A one-dimensional mixture of two Bose gases and two Fermi gases with contact repulsion

Spinless particles fill an infinite line, with ħ = 1, total density 1 and pair potentials λc δ(x − x′). We bound the ground-state energy per particle, E, at λ = 0.02, 0.2, 0.5 and 2.

Species | Density | Mass | c with A | c with B | c with C | c with D
A (boson) | 0.3 | 1 | 5 | 3 | 3 | 6
B (boson) | 0.2 | 1 | 3 | 3 | 5 | 0
C (fermion) | 0.2 | 2 | 3 | 5 | – | 2
D (fermion) | 0.3 | 1 | 6 | 0 | 2 | –

Bounds on E and e(γ) are rounded outwards (lower ones down, upper ones up). Gaps come from the printed numbers.

A Lieb–Liniger gas of density n, inverse mass μ and coupling g has the energy density μn³e(γ)/2, with γ = g/(μn). Here e rises from γ at weak coupling to π²/3, and is enclosed from its integral equation, at the unrounded γ. The lowest state of any symmetry is bosonic, so this is a lower bound for any set of species that share μ and g. Split H into such pieces, where the μ's of those that hold a species add to at most its 1/mass, and the g's of those that hold a pair to at most its λc. The pieces' energies add to a lower bound. Like fermions never meet, so their coupling counts as ∞.

λ | Piece | n | μ | g | γ | e(γ) ≥ | Energy
0.02 | ABC | 0.7 | 0.045 | 0.02 | 0.635 | 0.4459 | 0.00344
0.02 | ACD | 0.8 | 0.037 | 0.04 | 1.35 | 0.8000 | 0.00758
0.02 | AB | 0.5 | 0.918 | 0.04 | 0.0871 | 0.07671 | 0.00440
0.02 | C | 0.2 | 0.418 | ∞ | ∞ | 3.289 | 0.00550
0.02 | D | 0.3 | 0.963 | ∞ | ∞ | 3.289 | 0.04276
So E ≥ 0.0636. Unused coupling: AD 0.08, BC 0.08.
0.2 | ABC | 0.7 | 0.19 | 0.2 | 1.50 | 0.8637 | 0.0281
0.2 | ACD | 0.8 | 0.26 | 0.4 | 1.92 | 1.023 | 0.0681
0.2 | AB | 0.5 | 0.44 | 0.21 | 0.955 | 0.6166 | 0.0170
0.2 | AD | 0.6 | 0.11 | 0.19 | 2.88 | 1.319 | 0.0157
0.2 | BC | 0.4 | 0.05 | 0.14 | 7.00 | 2.042 | 0.0033
0.2 | B | 0.2 | 0.32 | 0.05 | 0.781 | 0.5271 | 0.0007
0.2 | D | 0.3 | 0.63 | ∞ | ∞ | 3.289 | 0.0280
So E ≥ 0.160. Unused coupling: AB 0.19, AD 0.61, BC 0.66.
0.5 | ABC | 0.7 | 0.17 | 0.5 | 4.20 | 1.624 | 0.0473
0.5 | ACD | 0.8 | 0.33 | 1 | 3.79 | 1.539 | 0.1300
0.5 | AD | 0.6 | 0.5 | 1 | 3.33 | 1.435 | 0.0775
0.5 | B | 0.2 | 0.83 | 1 | 6.02 | 1.921 | 0.0064
0.5 | D | 0.3 | 0.17 | ∞ | ∞ | 3.289 | 0.0075
So E ≥ 0.268. Unused coupling: AB 1, AD 1, BC 2.
2 | ABC | 0.7 | 0.024 | 0.38 | 22.6 | 2.780 | 0.0114
2 | ACD | 0.8 | 0.476 | 4 | 10.5 | 2.345 | 0.2858
2 | AD | 0.6 | 0.5 | 5.62 | 18.7 | 2.691 | 0.1453
2 | B | 0.2 | 0.976 | 5.62 | 28.8 | 2.878 | 0.0112
2 | D | 0.3 | 0.024 | ∞ | ∞ | 3.289 | 0.0011
So E ≥ 0.454. Unused coupling: AB 5.62, AC 1.62, AD 2.38, BC 9.62.

From above, a group of species shares one Lieb–Liniger wavefunction, with μ averaged over its particles and g over its pairs. Groups that overlap are independent, and add the mean field λc n n′ for each two of their species. Separate domains divide the line; n is then the density inside one, and its energy is weighted by its share.

λ | Group | Domain (share) | n | μ | g | γ | e(γ) ≤ | Energy
0.02 | AB | 1 (1) | 0.5 | 1 | 0.0744 | 0.149 | 0.1259 | 0.00787
0.02 | C | 1 (1) | 0.2 | 0.5 | ∞ | ∞ | 3.290 | 0.00658
0.02 | D | 1 (1) | 0.3 | 1 | ∞ | ∞ | 3.290 | 0.04442
Mean field adds 0.02080, so E ≤ 0.0797.
0.2 | A | 1 (0.29) | 30/29 | 1 | 1 | 0.967 | 0.6228 | 0.1000
0.2 | B | 2 (0.71) | 20/71 | 1 | 0.6 | 2.13 | 1.095 | 0.0087
0.2 | C | 2 (0.71) | 20/71 | 0.5 | ∞ | ∞ | 3.290 | 0.0131
0.2 | D | 2 (0.71) | 30/71 | 1 | ∞ | ∞ | 3.290 | 0.0881
Mean field adds 0.0901, so E ≤ 0.300.
0.5 | A | 1 (0.49) | 30/49 | 1 | 2.5 | 4.08 | 1.602 | 0.0901
0.5 | C | 1 (0.49) | 20/49 | 0.5 | ∞ | ∞ | 3.290 | 0.0274
0.5 | B | 2 (0.51) | 20/51 | 1 | 1.5 | 3.83 | 1.548 | 0.0238
0.5 | D | 2 (0.51) | 10/17 | 1 | ∞ | ∞ | 3.290 | 0.1708
Mean field adds 0.1837, so E ≤ 0.496.
2 | A | 1 (0.35) | 6/7 | 1 | 10 | 11.7 | 2.417 | 0.2664
2 | B | 2 (0.43) | 20/43 | 1 | 6 | 12.9 | 2.482 | 0.0537
2 | D | 2 (0.43) | 30/43 | 1 | ∞ | ∞ | 3.290 | 0.2402
2 | C | 3 (0.22) | 10/11 | 0.5 | ∞ | ∞ | 3.290 | 0.1360
So E ≤ 0.697.

Method | λ = 0.02 | λ = 0.2 | λ = 0.5 | λ = 2
E ≥, pieces of one species (0.03 s per λ) | 0.0554 | 0.075 | 0.088 | 0.102
E ≥, pieces of up to two species (0.08 s) | 0.0605 | 0.132 | 0.215 | 0.334
E ≥, pieces of up to three species (0.1 s) | 0.0636 | 0.160 | 0.268 | 0.454
E ≥, pieces of up to four species (0.1 s) | 0.0636 | 0.160 | 0.268 | 0.454
E ≤, all independent | 0.0799 | 0.320 | 0.699 | 2.543
E ≤, one group | 1.4805 | 1.481 | 1.481 | 1.481
E ≤, all apart | 0.2840 | 0.575 | 0.795 | 1.159
E ≤, best grouping | 0.0797 | 0.300 | 0.496 | 0.697
best gap/upper bound | 20% | 47% | 46% | 35%